Lowest energy at 5 flux quanta per cell in a rectangular lattice with plane group p2gg

A spinless charge in the infinite plane has H = (−i∇ − A)² + V, with

V = −0.4 C₁ − 0.4 C₂
C₁ = cos x cos y
C₂ = sin x sin 2y

The coordinates are the phases bᵢ·r of the cell's reciprocal basis, so ∇² = ∂x² + 0.75∂y², with energies in units of ħ²b₁²/2m. Reciprocal vectors G = (h, j) have integer entries, and |G|² = h² + 0.75j². Lengths are in units of 1/b₁. The field B = curl A is uniform, and B times the cell's area is 2π × 5. Bound the bottom E₀ of the spectrum.

Bounds are rounded outwards (lower ones down, upper ones up) unless marked ≈, and the factors exp(−X/2) and √(1 − exp(−X)) below are rounded up. Percentages come from the printed numbers.

The cell's area is 4π²/√0.75, so B ≈ 0.6891611, and without V the Landau levels are (2n + 1)B. Term by term V ≥ −(0.4×1 + 0.4×1) = −0.8, and subdividing the cell proves V ≥ v = −0.501. Hence E₀ ≥ B + v ≥ 0.188. By the diamagnetic inequality, E₀ is also at least its value with no field, which plane waves put above −0.033. To mix the two, let K = (−i∇ − A)² ≥ B and write H = 0.8K + (0.2K + V). The bracket is at least the bottom of −0.2∇² + V, which plane waves put above −0.139. So E₀ ≥ 0.8B − 0.139 ≥ 0.412, better than either.

Let P project on the lowest Landau level. It turns a wave exp(iG·r) into exp(−X/2) times a unitary, with X = |G|²/2B. These are the waves of V and V²:

wave | G² | sum of coefficients' sizes ≤ | X | exp(−X/2) ≤
C₁ | 1.75 | 1 | 1.2697 | 0.531
C₂ | 4 | 1 | 2.90 | 0.235
C₃ = cos 2y | 3 | 1 | 2.18 | 0.337
C₅ = sin 2x sin y | 4.75 | 1 | 3.45 | 0.179
C₆ = cos 2x cos 2y | 7 | 1 | 5.08 | 0.079
C₇ = sin 2x sin 3y | 10.75 | 1 | 7.80 | 0.021
C₈ = cos 4y | 12 | 1 | 8.71 | 0.013
C₉ = cos 2x cos 4y | 16 | 1 | 11.6 | 0.004

So ‖PVP‖ ≤ 0.4×0.531 + 0.4×0.235 = 0.3064. Each wave leaks out of the level with amplitude √(1 − exp(−X)), so the squared coupling to higher levels is at most (0.4×0.848 + 0.4×0.973)² ≤ 0.531. It's also at most ‖PV²P‖, and
V² = 0.08 + 0.04 C₃ + 0.08 C₅ + 0.04 C₆ + 0.08 C₇ − 0.04 C₈ + 0.04 C₉
makes that at most 0.08 + 0.04×0.337 + 0.08×0.179 + 0.04×0.079 + 0.08×0.021 + 0.04×0.013 + 0.04×0.004 ≤ 0.114. The two blocks of H are at least B − 0.3064 ≥ 0.3827 and 3B + v ≥ 1.5664. The 2×2 matrix with that diagonal and squared coupling 0.114 gives E₀ ≥ 0.293, which is no improvement. From above, the level's Gaussian state damps each wave by exp(−X). Centred at (0, 0)π, where C₁ ≈ 1.00 and C₂ ≈ 0, it gives E₀ ≤ 0.577.

The unitaries for (1, 0) and (0, 1) commute up to exp(±2πi × 1/5), so they reduce to 5×5 clock and shift matrices, times phases exp(iθ₁) and exp(iθ₂). Now let P keep N levels. At each θ, Ritz's method gives an upper bound. Any E < (2N + 1)B + v is a lower one if no eigenvalue falls below it on subtracting [PV²P − (PVP)²]/[(2N + 1)B + v − E] (Schur). The best state's energy is stationary in θ, so a grid of half-spacing δ misses it by at most ½Σ|V(G)|(|h| + |j|)²δ² ≈ 2.60δ², an allowance that the lower bounds include.

N | (2N + 1)B + v | E₀ ≥ | E₀ ≤ | width/(B − E₀) | allowance for θ | time
1 | 1.57 | 0.481 | 0.533 | 30% | 0.00035 | 0.9 s
2 | 2.94 | 0.507 | 0.527 | 11% | 0.00035 | 0.7 s
4 | 5.70 | 0.5143 | 0.5177 | 2.0% | 3.9×10⁻⁵ | 1.4 s
8 | 11.21 | 0.515094 | 0.515178 | 0.048% | 3.9×10⁻⁵ | 2.8 s
20 | 27.75 | 0.515100 | 0.515140 | 0.023% | 3.9×10⁻⁵ | 13 s

So 0.515100 ≤ E₀ ≤ 0.515140, and the lattice lowers the energy by between 0.174021 and 0.174062. The lowest level's upper bound alone finds 90% of the proved 0.174021. At other fields:

flux quanta | B | E₀ | B − E₀
0 | 0 | [−0.033, −0.032] | [0.032, 0.033]
3 | 0.4135 | [0.289, 0.290] | [0.123, 0.125]
5 | 0.6891611 | [0.515100, 0.515140] | [0.174021, 0.174062]
10 | 1.3783 | [1.116, 1.118] | [0.260, 0.263]